Searching for the best lower bound from a fixed number of operators: three C–N π bonds of cyanogen

Cyanogen (C₂N₂, SMILES N#CC#N, with its heavy atoms numbered from the left). It lies along z. Bond lengths in Å: N1–C2, C3–N4 1.15. We keep 6 electrons in 6 localized RHF/6-31G* orbitals, and freeze the other 20. Filled in the mean field: 1 = πx(N1–C2), 2 = πx(C3–N4), 3 = πy(C3–N4). Empty: 4 = πx*(N1–C2), 5 = πx*(C3–N4), 6 = πy*(C3–N4).

Let a_p and b_p remove an up and a down electron from orbital p, and E_pq = a_p†a_q + b_p†b_q. Then H = Σ h_pq E_pq + ½ Σ (pq|rs) (E_pq E_rs − δ_qr E_ps) is defined by these rounded integrals, with h_pq = h_qp and (pq|rs) = (qp|rs) = (rs|pq). Any others are set to zero. That can drop small repulsion integrals, apart from their mean field, which we add to h. With that and the rounding, this H is only a model of the active space. Energies are in millihartree.
h11 = −1930, h22 = −2454, h33 = −2448, h44 = −1537, h55 = −2056, h66 = −2061, h12 = −52, h14 = 141, h15 = −76, h24 = −65, h25 = −10, h36 = −7, h45 = 135
(11|11) = 527, (11|22) = 215, (11|33) = 212, (11|44) = 531, (11|55) = 228, (11|66) = 225, (22|22) = 527, (22|33) = 485, (22|44) = 228, (22|55) = 531, (22|66) = 492, (33|33) = 527, (33|44) = 225, (33|55) = 492, (33|66) = 531, (44|44) = 562, (44|55) = 243, (44|66) = 239, (55|55) = 562, (55|66) = 518, (66|66) = 562
(14|14) = 153, (15|15) = 12, (23|23) = 21, (24|24) = 12, (25|25) = 153, (26|26) = 15, (35|35) = 15, (36|36) = 153, (56|56) = 22
(11|14) = 27, (11|15) = −43, (11|24) = −37, (11|25) = 43, (11|36) = 41, (22|14) = −43, (22|15) = 37, (22|24) = 43, (22|25) = −27, (22|36) = −24, (33|14) = −41, (33|15) = 33, (33|24) = 38, (33|25) = −24, (33|36) = −27, (44|14) = 26, (44|15) = −41, (44|24) = −39, (44|25) = 48, (44|36) = 46, (55|14) = −48, (55|15) = 39, (55|24) = 41, (55|25) = −26, (55|36) = −24, (66|14) = −46, (66|15) = 34, (66|24) = 36, (66|25) = −24, (66|36) = −26
(12|14) = −20, (12|25) = 20, (12|36) = 17, (14|25) = −12, (14|36) = −12, (14|45) = −21, (23|56) = 19, (25|36) = 122, (25|45) = 21, (26|35) = 15, (36|45) = 17

E₀ is the lowest energy of this finite-basis H for 6 electrons with total spin 0. ⟨H⟩ is linear in the moments γ_pq = ⟨E_pq⟩ and Γ(pq|rs) = ⟨E_pq E_rs⟩ − δ_qr γ_ps, the spin-free one- and two-electron reduced density matrices (RDMs). As H is real, we can take the state to be real, with γ_pq = γ_qp and Γ(pq|rs) = Γ(rs|pq) = Γ(qp|sr). Minimizing ⟨H⟩ over all values of the moments that meet a chosen set of necessary conditions is a semidefinite program, and gives a lower bound (the variational 2-RDM method, or bootstrap).

Our operators are the excitations E_pq, the triplet excitations M_pq = √6 b_p†a_q, the singlet pairs S_pq = b_q a_p + b_p a_q, the triplet pairs T_pq = √6 a_q a_p, the hole pairs S† and T†, and c_p = √2 a_p and c†. The square roots only clear fractions. Averaging a state over all directions of its spin leaves γ and Γ unchanged, so we always do so, for trial states too. Then γ and Γ determine the averages of our operators' products. Normal ordering gives
⟨M_pq†M_rs⟩ = 3δ_pr γ_qs − Γ(qp|rs) − 2Γ(qs|rp)
⟨S_pq†S_rs⟩ = Γ(pr|qs) + Γ(ps|qr)
⟨T_pq†T_rs⟩ = Γ(pr|qs) − Γ(ps|qr)

The N-representability conditions that we impose are:
- Sum rules, two for the number of electrons and one for the total spin: Σ γ_pp = 6, Σ_r Γ(pq|rr) = 5γ_pq and Σ_r Γ(pr|rq) = −γ_pq.
- Box bounds: 0 ≤ γ_pp ≤ 2, 0 ≤ Γ(pp|qq) ≤ 4, and any other γ is within ±1 and Γ within ±2.
- ⟨A†A⟩ ≥ 0 for each single operator A above.
- The square O†O has ⟨O†O⟩ ≥ 0 for every real combination O of the operators in a chosen basis, so that their moment matrix ⟨A†B⟩ is positive semidefinite. It has a block for each type of operator, and the constant 1 counts as type E. Complete blocks give the P (S, T), Q (S†, T†) and G (E, M) conditions.

This H is small enough to diagonalize, so we do that first. To make a trial state, we take the main kets of the exact lowest state, and optimize and round their amplitudes. This trial state, which we don't normalize, gives an upper bound. In its kets, pq creates the singlet pair a_p†b_q† + a_q†b_p†, and pp creates a_p†b_p†.
ψ = 200|11 22 33⟩ − 34|22 33 44⟩ − 27|11 33 55⟩ − 26|11 22 66⟩ − 11|11 25 36⟩ + 8|11 55 66⟩ + 5|11 23 56⟩ + 4|22 33 45⟩ + 4|22 44 66⟩ + 4|33 44 55⟩ − 3|11 22 55⟩ + 3|11 33 45⟩ − 3|11 33 66⟩ − 2|11 33 44⟩ − 2|12 33 44⟩ − 2|15 22 33⟩ − 2|22 33 55⟩ + 2|25 36 44⟩ + |11 24 36⟩ + |14 22 36⟩ − |23 44 56⟩ − |44 55 66⟩
Its energy is U ≈ −8578.654, and its correlation energy, counted from its first ket, is 102. The orbitals hold 1.94, 1.94, 1.95, 0.06, 0.06 and 0.05 electrons. By the gap we mean U minus the lower bound, and by a gain or loss a rise or fall of the lower bound. We also solve with complete blocks beforehand, and use that bound and E₀ to judge our progress and decide when to stop.

We start with these operators in the basis:
Complete blocks: E, T†
The bound is then −8640.4.

We may add 15 operators, and want the smallest gap. We first choose them greedily. At each step we look for single operators or small groups that would rule out the current minimizer, and shortlist them, mainly by cheap estimates that use ψ. We try each candidate by solving again, and keep the one that raises the bound most per operator. Those that we show or work through are picked afterwards: the winner, and a sample that favours large gains and violations. Choices are made before rounding, and ties or very near ties are broken arbitrarily. Gains, losses and computed bounds follow from the rounded gaps, so a very small gain or loss shows as zero. Moments, matrix entries, weights and other diagnostics are each rounded from unrounded values, so they can disagree in the last digits, or show as zero when small. Numbers are computed in floating point unless they are called proved. Proved bounds are rounded outwards, and the windows between them come from the printed numbers, as do percentages. By the minimizer we mean the optimal moments, taken near their analytic centre if they aren't unique.

The dual solution is a certificate: it writes ⟨H⟩ as the bound plus nonnegative terms, such as weighted squares. A term's slack is its value in ψ, so the slacks add up to the gap and show where the bound, or ψ, falls short. In a tight certificate, an operator's square can therefore have a large weight only if the operator nearly annihilates ψ. A certificate's split into squares isn't unique, so squares that we quote in different places can come from different splits. If a square averages to −v at the minimizer, forcing it up to zero should raise the bound by about kv²/2, where k is its stiffness. A new operator often gains more than that, since it allows other squares too. One extra solve gives the stiffness of every square: 1/k = gᵀ(∇²Φ)⁻¹g, where g is the gradient of that average with respect to the independent moments, and Φ = −μ Σ log det is the interior-point solver's barrier, summed over the blocks and scalar inequalities, at the central path's point with μ = gap/200.

Step 1. The gap is 61.7. We try 12 candidates, and show 10.
(a) The minimizer has Γ(14|14) = −0.59 (−0.33 in ψ; coefficient 153 in ⟨H⟩, counting every term with this moment), Γ(44|44) = 0.01 (0.06 in ψ) and Γ(11|11) = 1.82. For O = S44 + 0.3 S11,
⟨O†O⟩ = 2Γ(44|44) + 0.18Γ(11|11) + 1.2Γ(14|14) = 0.02 + 0.33 − 0.71 = −0.36, against 0.067 in ψ.
Adding S11 and S44 would give the enlarged matrix the lowest eigenvalue −0.34, whose eigenvector's square has stiffness 180, which suggests a gain of 10. They gain 13.4.
(b) The minimizer has Γ(11|44) = 0.09 (0.00 in ψ), γ11 = 1.91, γ44 = 0.09 and Γ(14|41) = 0.09. For O = M14 − 0.3 M41,
⟨O†O⟩ = [3γ44 − 2Γ(11|44) − Γ(14|41)] + 0.09[3γ11 − 2Γ(11|44) − Γ(14|41)] + 1.8Γ(14|14) = 0.00 + 0.49 − 1.06 = −0.57, against 0.10 in ψ.
Adding M14 and M41 would give eigenvalue −0.52 and stiffness 75, so we expect 10. They gain 15.2.
(c) The minimizer has Γ(36|36) = −0.49 (−0.25 in ψ; coefficient 153 in ⟨H⟩), Γ(33|66) = 0.08 (0.02 in ψ), γ33 = 1.92, γ66 = 0.08 and Γ(36|63) = 0.08. For O = M36 − 0.2 M63,
⟨O†O⟩ = [3γ66 − 2Γ(33|66) − Γ(36|63)] + 0.04[3γ33 − 2Γ(33|66) − Γ(36|63)] + 1.2Γ(36|36) = 0.00 + 0.22 − 0.59 = −0.37, against 0.033 in ψ.
Adding M36 and M63 would give eigenvalue −0.36 and stiffness 99, so we expect 6.4. They gain 11.0.
Gains from other candidates: M25, M36 and M52 → 17.4; M25 and M52 → 10.9; S11, S44 and S55 → 14.0; S22 and S55 → 8.5; S11† and S44† → 13.0; S22† and S55† → 8.2; S33† and S66† → 7.2.
We keep M14 and M41. To see why M14 and M41 go together, note that M14|22 33 44⟩ = −M41|11 22 33⟩. These kets have amplitudes −34 and 200 in ψ, so they cancel in M14 − 0.17 M41. Its square averages to 0.0030 in ψ, against 0.17 for M14 alone. The new certificate has M41 in the square of M14 − 0.2 M41, with weight 44, and its cross terms with M41 supply 52 of the coefficient 153 of Γ(14|14) in ⟨H⟩.

Step 2. The gap is 46.5. We try 23 candidates, and show 9.
Terms with most slack, taking at most one from each block: the square of E25 + 0.94 E36 + 0.39 E52 − 0.58 + … with weight 187 has 12; the square of M25 with weight 24 has 2.8.
The off-diagonal moments that lower the minimizer's energy most, relative to ψ, are Γ(25|25) = −0.52 (−0.26 in ψ; coefficient 153 in ⟨H⟩), Γ(36|36) = −0.49 (−0.25 in ψ; coefficient 153 in ⟨H⟩), Γ(25|36) = −0.31 (−0.27 in ψ; coefficient 244 in ⟨H⟩) and Γ(14|14) = −0.38 (−0.33 in ψ; coefficient 153 in ⟨H⟩).
The minimizer has γ45 = −0.042 (−0.012 in ψ; coefficient 270 in ⟨H⟩) and Γ(14|14) = −0.38 (−0.33 in ψ; coefficient 153 in ⟨H⟩). For A = M14, B = M15 and C = M41,
⟨A†A⟩ = 3γ44 − 2Γ(11|44) − Γ(14|41) = 0.228
⟨A†B⟩ = 3γ45 − 2Γ(11|45) − Γ(14|51) = −0.073, ⟨B†B⟩ = 3γ55 − 2Γ(11|55) − Γ(15|51) = 0.05
⟨A†C⟩ = −3Γ(14|14) = 1.15, ⟨B†C⟩ = −3Γ(14|15) = −0.01, ⟨C†C⟩ = 3γ11 − 2Γ(11|44) − Γ(14|41) = 5.75
So O = A + 0.7B − 0.2C has ⟨O†O⟩ = −0.077, against 0.014 in ψ.
Adding M15 would give eigenvalue −0.050 and stiffness 110, so we expect 0.1. It gains 0.3.
Other candidates:
add | lowest eigenvector of the enlarged matrix | eigenvalue −v | eigenvector's square in ψ | k | kv²/2 | gain
M24 | 0.8 M14 + 0.6 M24 − 0.1 M41 | −0.10 | 0.008 | 60 | 0.3 | 0.5
M25 | 0.7 M25 − 0.7 M14 + 0.1 M41 | −0.10 | 0.062 | 84 | 0.4 | 0.7
M25, M36, M52, M63 | 0.7 M25 + 0.6 M36 − 0.2 M52 − 0.2 M63 + … | −0.85 | 0.19 | 30 | 11 | 29.6
M25, M52 | 0.9 M25 − 0.3 M52 − 0.2 M14 + 0.06 M41 | −0.45 | 0.10 | 55 | 5.6 | 11.4
S22, S55 | S55 + 0.3 S22 | −0.28 | 0.065 | 180 | 7.1 | 8.3
S33, S66 | S66 + 0.2 S33 | −0.24 | 0.052 | 240 | 6.9 | 7.8
S22†, S55† | S22† + 0.3 S55† | −0.28 | 0.067 | 180 | 7.1 | 8.0
S33†, S66† | S33† + 0.2 S66† | −0.24 | 0.052 | 240 | 6.9 | 7.1
We keep M25, M36, M52 and M63. Note that M36|11 22 66⟩ = −M63|11 22 33⟩. These kets have amplitudes −26 and 200 in ψ, so they cancel in M36 − 0.13 M63. Its square averages to 0.0066 in ψ, against 0.11 for M36 alone. The new certificate has M63 in the square of M36 + 0.68 M25 − 0.16 M63 − 0.13 M52 + …, with weight 42, and its cross terms with M63 supply 41 of the coefficient 153 of Γ(36|36) in ⟨H⟩.

Step 3. The gap is 16.87. We try 19 candidates, and show 12.
Slack in each block or other part of the certificate, leaving out any that rounds to zero: single operators 0.4, E 15.0, M 1.0, T† 0.5.
Terms with most slack: the square of E25 + 0.9 E36 − 0.45 E14 − 0.8 + … with weight 116 has 2.7; the square of M14 + 0.59 M25 + 0.54 M36 − 0.21 M41 + … with weight 31 has 0.7.
(a) The minimizer has Γ(11|45) = −0.052 (−0.01 in ψ; coefficient 0 in ⟨H⟩), Γ(14|51) = 0.027 (0.005 in ψ; coefficient 0 in ⟨H⟩), Γ(11|44) = 0.003, Γ(11|55) = 0.14, Γ(14|41) = 0.000 and Γ(15|51) = −0.03. For O = T14 + 0.4 T15,
⟨O†O⟩ = [Γ(11|44) − Γ(14|41)] + 0.16[Γ(11|55) − Γ(15|51)] + 0.8[Γ(11|45) − Γ(14|51)] = 0.003 + 0.027 − 0.063 = −0.033, against 0.017 in ψ.
Adding T14 and T15 would give eigenvalue −0.028 and stiffness 1400, so we expect 0.55. They gain 1.10.
(b) The minimizer has Γ(12|44) = 0.06 (0.01 in ψ; coefficient 0 in ⟨H⟩) and Γ(14|14) = −0.38 (−0.33 in ψ; coefficient 153 in ⟨H⟩). For A = M14, B = M24 and C = M41,
⟨A†A⟩ = 3γ44 − 2Γ(11|44) − Γ(14|41) = 0.22
⟨A†B⟩ = −2Γ(12|44) − Γ(14|42) = −0.11, ⟨B†B⟩ = 3γ44 − 2Γ(22|44) − Γ(24|42) = 0.04
⟨A†C⟩ = −3Γ(14|14) = 1.13, ⟨B†C⟩ = −3Γ(14|24) = −0.02, ⟨C†C⟩ = 3γ11 − 2Γ(11|44) − Γ(14|41) = 5.75
So O = A + 0.8B − 0.2C has ⟨O†O⟩ = −0.15, against 0.014 in ψ.
Adding M24 would give eigenvalue −0.12 and stiffness 74, so we expect 0.53. It gains 1.03.
Gains from other candidates: M11 → 0.14; M11 and M15 → 0.60; M15 → 0.07; M21 → 0.23; M33 → 0.21; M45 → 0.28; M54 → 0.30; M55 → 0.21; M66 → 0.24; T14, T15 and T24 → 1.46.
We keep M24, which moves an electron from πx*(N1–C2) to πx(C3–N4) and flips its spin. Since M24 takes an electron from the nearly empty πx*(N1–C2), it nearly annihilates ψ, and its square averages to only 0.0066 there. The new certificate has M24 in the square of M36 + 0.66 M25 + 0.4 M14 + 0.19 M24 + …, with weight 35.

In tables, O combines the new operators, and perhaps some already in the basis, so that its square has a negative average at the minimizer.

Steps 4 to 7, showing only what we keep:
step | gap | add | O | ⟨O†O⟩ | in ψ | gain
4 | 15.84 | S11, S22, S44, S55 | S44 + S55 + 0.3 S11 + 0.3 S22 | −0.63 | 0.15 | 2.40
5 | 13.44 | S25 | S44 + 0.7 S25 + 0.2 S11 | −0.084 | 0.022 | 1.01
6 | 12.43 | S14 | S14 − S55 − 0.2 S22 | −0.087 | 0.019 | 1.02
7 | 11.41 | S33, S66 | S66 + 0.9 S55 + 0.3 S22 + 0.2 S33 | −0.27 | 0.12 | 1.37

With 15 operators added, the bound is −8588.69 and the gap is 10.04.

Later choices can make earlier ones redundant, so we next try swaps. We take out each of the added operators in turn, try up to 20 likely others in its place, and list the best of them. For up to seven rounds we make the best swap, unless it gains very little. After the first round, a table may show only the best swap and a random sample of the others.

Swap 1. The gap is 10.04.
Off the diagonal, the energy is lowered most by Γ(25|36) = −0.30 (−0.27 in ψ; coefficient 244 in ⟨H⟩), γ45 = −0.028 (−0.012 in ψ; coefficient 270 in ⟨H⟩), Γ(25|25) = −0.292 (−0.264 in ψ; coefficient 153 in ⟨H⟩) and Γ(36|36) = −0.283 (−0.255 in ψ; coefficient 153 in ⟨H⟩).
take out | gap without it | put in | gap then
M14 | 12.34 | S24 | 11.18
M24 | 11.23 | S45 | 10.68
M25 | 18.76 | S45 | 18.06
M36 | 19.29 | M44 | 18.90
M41 | 11.86 | S24 | 10.83
M52 | 16.22 | M44 | 15.60
M63 | 16.70 | S15 | 16.26
S11 | 12.19 | M44 | 11.82
S14 | 10.86 | M44 | 10.13
S22 | 13.35 | S15 | 13.03
S25 | 11.61 | M15 | 11.07
S33 | 11.29 | M44 | 10.80
S44 | 12.70 | M44 | 12.38
S55 | 12.86 | S15 | 12.59
S66 | 10.98 | S15 | 10.50
These swaps would gain very little, if anything, so we stop.

A greedy search favours the blocks that it has already opened. So for each block that lacks more than 6 operators at the start, we also try filling it first, and using the others only once it stops gaining. In both stages we undo any last steps that gain little per operator. These are the operators picked, with the gap after each:
Block M first: M14 and M41 → 46.5; M25, M36, M52 and M63 → 16.87; M24 → 15.84; M26, M35, M53 and M62 → 14.10; M44 → 13.72; M11, M15 and M51 → 12.78.
Block S first: S11 and S44 → 48.3; S22 and S55 → 38.3; S33 and S66 → 29.94; S23 and S56 → 22.32; S25 → 20.93; S15 → 20.13; S26 and S35 → 17.95; S24 → 16.97; S46 → 16.35; S45 → 15.79.
Block S† first: S11† and S44† → 48.7; S22† and S55† → 39.1; S33† and S66† → 31.1; S15† → 29.59; S23† and S56† → 22.14; S24† → 20.60; S26† and S35† → 18.55; S34† → 17.94; S25† → 17.70; S12† → 17.43.
Block T first: we find no operator or small group in it that is worth adding.
We also try a beam search, with a tighter shortlist. It extends each basis by only its most promising candidates, and keeps the best four such bases of each size, counting those with equal gaps as one. It ends with the same operators as the greedy search.

We can also work downwards, by completing blocks and then repeatedly dropping the new operators that the certificate needs least, until few enough are left:
blocks completed | new operators | gap with them all | left after pruning | gap
all | 105 | 4.47 | M14, M25, M36, M41, M52, M63, S11, S22, S25, S33, S44, S55, S66, S22†, S55† | 11.88
We also try completing block M, block S or block S†, but even that doesn't beat the greedy choice, so we don't prune them.

The greedy choice is still the best that we kept, with a gap of 10.04.

Completing every block, which gives all of P, Q and G, would leave a gap of 4.47. Adding the T1 and T2 conditions as well, ⟨O†O + OO†⟩ ≥ 0 for every cubic O, would leave 1.643.

The sum-of-squares certificate for the conditions that we chose, rounded to rational numbers and verified in exact arithmetic, proves E₀ ≥ −8588.70. These are some of its main squares:
weight | operator | slack
330 | E44 + 0.99 E11 − 0.21 E15 − 2.2 + … | 0.7
246 | E36 + 0.5 E25 + 0.22 E52 + 0.21 E63 + … | 1.4
180 | E14 + 0.18 E41 − 0.15 E45 + 0.11 E24 + … | 0.8
166 | E25 + 0.15 E63 + 0.14 E52 + 0.13 E24 + … | 0.8
43 | M14 − 0.18 M41 − 0.11 M25 + 0.06 M24 + … | 0.2
37 | M36 + 0.69 M25 + 0.16 M24 − 0.16 M63 + … | 0.2
The sum E11 + E44 counts the electrons in πx(N1–C2) and πx*(N1–C2) together, and that number fluctuates much less than its parts: its variance is 0.0023 in ψ, against 0.11 for E44 alone.

With the trial state, we have proved −8588.70 ≤ E₀ ≤ −8578.65, a window of 10.05, or 10% of ψ's correlation energy. Our earlier diagonalization gave E₀ ≈ −8579.60, so the lower bound is off by 9.10 and the upper by 0.95.